Two-electron density-matrix bounds for PCl₂⁻ with Cl1–P–Cl2 at 135°, (12e, 8o)

The model geometry is C2v, with these bond lengths in Å: each P–Cl 2.18. Angle: Cl1–P–Cl2 100°. From there the angle Cl1–P–Cl2 is set to 135°. H is the Coulomb Hamiltonian of 12 electrons in the 8 natural orbitals of a ¹A₁ CASSCF/cc-pVDZ solution, with 19 inner orbitals (8 a₁, 2 a₂, 3 b₁, 6 b₂) kept full. This finite model is defined by its integrals in double precision, and its lower bounds say nothing about the continuum.

Orbitals (C2v labels; main atomic weights):
1 (a₁): mixed; Cl 3p 88%
2 (b₂): nonbonding; Cl 3p 98%
3 (a₁): σ(P–Cl); P 3s 52%, Cl 3p 41%
4 (b₁): P 3pπ
5 (b₂): σ(P–Cl); Cl 3p 75%, P 3p 23%
6 (a₁): σ*(P–Cl); Cl 3p 41%, P 3s 29%
7 (a₁): mixed; P 3p 68%, Cl 3p 24%
8 (b₂): σ*(P–Cl); P 3p 69%, Cl 3p 23%

The determinant Φ with occupations |22222200⟩ lies at −1259.7665 hartree. E is H's lowest singlet eigenvalue, in millihartree (mEh) from there, and −E will be called the correlation energy. How closely does each positivity condition bound E, and what does it forbid?

Energy bounds are rounded outwards (lower ones down, upper ones up). The gaps and percentages that follow come from the printed numbers, and are rounded down where marked ≥.

⟨H⟩ is linear in the one- and two-electron density matrices (the moments), so its minimum under conditions that every state obeys is a lower bound, here certified in interval arithmetic. The minimizing moments are called the optimum. With annihilators a, occupations n = a†a and their total N, ⟨B†B⟩ ≥ 0 for any linear combination B of monomials aa (D), a†a† (Q) or a†a (G). For aaa (T1) or a†aa (T2), the three-electron terms cancel in ⟨B†B + BB†⟩ ≥ 0. The moments are spin-invariant, and obey the sum rules ⟨X(N − 12)⟩ = ⟨XS_z⟩ = 0 for X = 1 or a†a. So the 12 electrons form 21 singlet and 45 triplet pairs, and the 4 holes 3 and 3. The 403 distinct moments fill blocks of these sizes.
operators | A₁ | A₂ | B₁ | B₂
D, Q, spin 0 | 17 | 3 | 4 | 12
D, Q, spin 1 | 9 | 3 | 4 | 12
G, spin 0 | 26 | 6 | 8 | 24
G, spin 1 | 26 | 6 | 8 | 24
T1, spin 1/2 | 60 | 24 | 25 | 59
T1, spin 3/2 | 16 | 12 | 9 | 19
T2, spin 1/2 | 184 | 72 | 76 | 180
T2, spin 3/2 | 76 | 36 | 34 | 78

H couples Φ by V = 61 mEh to a function with occupations |22222020⟩ that lies Δ = 516 above it, so those two alone reach about Δ/2 − √(V² + Δ²/4) = −7.1. Full CI (120 ¹A₁ functions) gives a state Ψ with the leading weights |22222200⟩ 0.959, |22222020⟩ 0.0095, |22221111⟩ 0.0074, |22202220⟩ 0.0056, |22222002⟩ 0.0047, |22022220⟩ 0.0023 and occupations 1.998, 1.997, 1.992, 1.988, 1.983, 1.961, 0.052, 0.031. Ψ proves E ≤ −34.8061 and is numerically exact, so a lower bound's gap to that is its own slack. Among cheaper upper bounds, CISD (38 functions) gives −33.46 and CISDT (83 functions) gives −34.34.

In the ladder, Pauli caps each spin orbital at one electron. An eigenvalue is the least value of a condition's mean square over B with coefficients of norm 1, and the last column has those below −10⁻⁵ of the next two conditions, at each optimum.
conditions | E ≥ | gap | gap over −E | seconds | eigenvalues
D | −9326 | 9291.1939 | 26694% | 0.06 | Q −5.0, G −30
D+Pauli | −6696 | 6661.1939 | 19138% | 0.06 | Q −1.0, G −10
DQ | −65.3 | 30.4939 | 88% | 0.08 | G −0.10, T1 −0.047
DG | −66.7 | 31.8939 | 92% | 0.1 | Q −0.11, T1 −0.077
DQG | −36.268 | 1.4619 | 4.2% | 0.1 | T1 −0.0024, T2 −0.0036
DQG+T1 | −35.985 | 1.1789 | 3.4% | 0.3 | T2 −0.0022
DQG+T2 | −34.8368 | 0.0307 | 0.088% | 1.8 | –
DQG+T1+T2 | −34.8368 | 0.0307 | 0.088% | 2.0 | –

D alone lets orbital 5 [σ(P–Cl)] hold 5.13 electrons, and Pauli closes 28% of the D gap.

The D+Pauli optimum violates Q, for example on orbitals 3, 5 [σ(P–Cl)]. For B = a†₃↑a†₅↓, B†B = (1−n₃↑)(1−n₅↓) = 1 − n₃↑ − n₅↓ + n₃↑n₅↓ has the mean 0.001 in Ψ, but −0.982 in that optimum. In all, Q closes 99.5% of the D+Pauli gap. Imposing this inequality alone gives E ≥ −6655, or 0.6% of the gain from Q. All of Q on these 2 orbitals gives E ≥ −6625, or 1.1% of that gain.

The DQ optimum violates G, for example on orbital 8 [σ*(P–Cl)]. For B = a†₈↑a₈↓, B†B = (1−n₈↑)n₈↓ = n₈↓ − n₈↑n₈↓ has the mean 0.006 in Ψ, but −0.010 in that optimum. In all, G closes 95% of the DQ gap. Imposing this inequality alone gives E ≥ −64.7, or 2.1% of the gain from G.

The DG optimum violates Q, for example on orbitals 2 [nonbonding] and 4 [P 3pπ]. For B = a†₂↑a†₄↑, B†B = (1−n₂↑)(1−n₄↑) = 1 − n₂↑ − n₄↑ + n₂↑n₄↑ has the rounded mean 0.000 in Ψ, but −0.016 in that optimum. In all, Q closes 95% of the DG gap. Imposing this inequality alone gives E ≥ −65.6, or 3.6% of the gain from Q. All of Q on these 2 orbitals gives E ≥ −65.4, or 4.3% of that gain.

The DQG optimum violates T1, for example on orbitals 3, 5 [σ(P–Cl)], 6 [σ*(P–Cl)], 7 [mixed] and 8 [σ*(P–Cl)]. Take B₁ = a₆↓a₅↑a₃↑, B₂ = a₆↑a₅↓a₃↑, B₃ = a₈↑a₇↓a₃↑ and B₄ = a₈↓a₇↑a₃↑ (braces are anticommutators).
rounded mean of | Ψ | DQG
{B₁†, B₁} = n₃↑n₅↑n₆↓ + (1−n₃↑)(1−n₅↑)(1−n₆↓) = 1 − n₃↑ − n₅↑ − n₆↓ + n₃↑n₅↑ + n₃↑n₆↓ + n₅↑n₆↓ | 0.9721 | 0.9714
{B₂†, B₂} = n₃↑n₅↓n₆↑ + (1−n₃↑)(1−n₅↓)(1−n₆↑) | 0.9720 | 0.9711
{B₃†, B₃} = n₃↑n₇↓n₈↑ + (1−n₃↑)(1−n₇↓)(1−n₈↑) | 0.0056 | 0.0059
{B₄†, B₄} = n₃↑n₇↑n₈↓ + (1−n₃↑)(1−n₇↑)(1−n₈↓) | 0.0047 | 0.0049
{B₁†, B₂} = [n₃↑ + (1−n₃↑)]a†₅↑a†₆↓a₆↑a₅↓ = a†₅↑a†₆↓a₆↑a₅↓ | −0.0038 | −0.0045
{B₁†, B₃} = [n₃↑ + (1−n₃↑)]a†₅↑a†₆↓a₈↑a₇↓ = a†₅↑a†₆↓a₈↑a₇↓ | −0.0423 | −0.0423
{B₁†, B₄} = [n₃↑ + (1−n₃↑)]a†₅↑a†₆↓a₈↓a₇↑ = a†₅↑a†₆↓a₈↓a₇↑ | 0.0425 | 0.0492
{B₂†, B₃} = [n₃↑ + (1−n₃↑)]a†₅↓a†₆↑a₈↑a₇↓ = a†₅↓a†₆↑a₈↑a₇↓ | 0.0425 | 0.0492
{B₂†, B₄} = [n₃↑ + (1−n₃↑)]a†₅↓a†₆↑a₈↓a₇↑ = a†₅↓a†₆↑a₈↓a₇↑ | −0.0423 | −0.0423
{B₃†, B₄} = [n₃↑ + (1−n₃↑)]a†₇↓a†₈↑a₈↓a₇↑ = a†₇↓a†₈↑a₈↓a₇↑ | −0.0035 | −0.0026
For B = B₁ − B₂ + 8B₃ − 11B₄, the last column gives ⟨B†B + BB†⟩ = 0.9714 + 0.9711 + 64×0.0059 + 121×0.0049 + 2×0.0045 − 16×0.0423 − 22×0.0492 − 16×0.0492 − 22×0.0423 + 176×0.0026 = −0.0974, against 0.2724 in Ψ. In all, T1 closes 19% of the DQG gap. Imposing this 4×4 block alone gives E ≥ −36.265, or 1.1% of the gain from T1. All of T1 on these 5 orbitals gives E ≥ −36.214, or 19% of that gain.

The DQG optimum violates T2, for example on orbitals 3, 5 [σ(P–Cl)], 6 [σ*(P–Cl)], 7 [mixed] and 8 [σ*(P–Cl)]. Take B₁ = a†₈↓a₆↑a₃↑, B₂ = a†₅↓a₇↑a₃↑ and B₃ = a†₃↓a₈↑a₃↑.
rounded mean of | Ψ | DQG
{B₁†, B₁} = n₃↑n₆↑(1−n₈↓) + (1−n₃↑)(1−n₆↑)n₈↓ = n₈↓ + n₃↑n₆↑ − n₃↑n₈↓ − n₆↑n₈↓ | 0.96966 | 0.96832
{B₂†, B₂} = n₃↑(1−n₅↓)n₇↑ + (1−n₃↑)n₅↓(1−n₇↑) | 0.00433 | 0.00318
{B₃†, B₃} = n₃↑(1−n₃↓)n₈↑ + (1−n₃↑)n₃↓(1−n₈↑) | 0.00149 | 0.00116
{B₁†, B₂} = [n₃↑ + (1−n₃↑)]a†₅↓a†₆↑a₈↓a₇↑ = a†₅↓a†₆↑a₈↓a₇↑ | −0.04229 | −0.04234
{B₁†, B₃} = [n₃↑ + (1−n₃↑)]a†₃↓a†₆↑a₈↓a₈↑ = a†₃↓a†₆↑a₈↓a₈↑ | −0.01730 | −0.02166
{B₂†, B₃} = −[n₃↑ + (1−n₃↑)]a†₃↓a†₇↑a₈↑a₅↓ = −a†₃↓a†₇↑a₈↑a₅↓ | −0.00041 | −0.00037
For B = B₁ + 11B₂ + 14B₃, the last column gives ⟨B†B + BB†⟩ = 0.96832 + 121×0.00318 + 196×0.00116 − 22×0.04234 − 28×0.02166 − 308×0.00037 = −0.07146, against 0.24457 in Ψ. In all, T2 closes 98% of the DQG gap. Imposing this 3×3 block alone gives E ≥ −36.254, or 1.0% of the gain from T2. All of T2 on these 5 orbitals gives E ≥ −35.804, or 32% of that gain.

The DQG+T1 optimum violates T2, for example on orbitals 3 [σ(P–Cl)] and 6, 8 [σ*(P–Cl)]. Take B₁ = a†₈↑a₆↑a₃↑ and B₂ = a†₃↓a₈↓a₃↑.
rounded mean of | Ψ | DQG+T1
{B₁†, B₁} = n₃↑n₆↑(1−n₈↑) + (1−n₃↑)(1−n₆↑)n₈↑ = n₈↑ + n₃↑n₆↑ − n₃↑n₈↑ − n₆↑n₈↑ | 0.97014 | 0.96888
{B₂†, B₂} = n₃↑(1−n₃↓)n₈↓ + (1−n₃↑)n₃↓(1−n₈↓) | 0.00125 | 0.00028
{B₁†, B₂} = −[n₃↑ + (1−n₃↑)]a†₃↓a†₆↑a₈↓a₈↑ = −a†₃↓a†₆↑a₈↓a₈↑ | 0.01730 | 0.02044
In the last column the cross term's size exceeds the Cauchy–Schwarz limit √(0.96888×0.00028) = 0.01647. For B = B₁ − 35B₂, ⟨B†B + BB†⟩ = 0.96888 + 1225×0.00028 − 70×0.02044 = −0.11892, against 1.29039 in Ψ. In all, T2 closes 97% of the DQG+T1 gap. Imposing this 2×2 block alone gives E ≥ −35.983, or 0.2% of the gain from T2. All of T2 on these 3 orbitals gives E ≥ −35.958, or 2.4% of that gain.

The optima's moments, here and above, are uncertified. In this selection, n with no arrow counts both spins, and S is an orbital's spin.
rounded mean of | Ψ | DQG+T1+T2 | DQG+T1 | DQG | DQ
n₁ | 1.998 | 1.998 | 1.997 | 1.997 | 1.993
n₂ | 1.997 | 1.997 | 1.996 | 1.996 | 1.980
n₃ | 1.992 | 1.992 | 1.991 | 1.990 | 1.972
n₄ | 1.988 | 1.988 | 1.986 | 1.987 | 1.989
n₅ | 1.983 | 1.983 | 1.982 | 1.981 | 1.968
n₆ | 1.961 | 1.961 | 1.958 | 1.958 | 1.950
n₇ | 0.052 | 0.052 | 0.057 | 0.058 | 0.096
n₈ | 0.031 | 0.031 | 0.033 | 0.033 | 0.052
a†₇↑a†₇↓a₆↓a₆↑ | −0.096 | −0.096 | −0.103 | −0.105 | −0.114
a†₇↑a†₇↓a₄↓a₄↑ | −0.074 | −0.075 | −0.077 | −0.076 | −0.085
a†₈↑a†₈↓a₆↓a₆↑ | −0.069 | −0.069 | −0.066 | −0.064 | −0.102
S₅·S₆ | −0.006 | −0.006 | −0.006 | −0.007 | −0.013
S₇·S₈ | −0.005 | −0.005 | −0.005 | −0.004 | 0.002

So −34.8368 ≤ E ≤ −34.8061. CISD provably holds at least 33.46/36.268 ≥ 92.2% of the correlation energy by DQG, and 33.46/34.8368 ≥ 96.0% by DQG+T1+T2.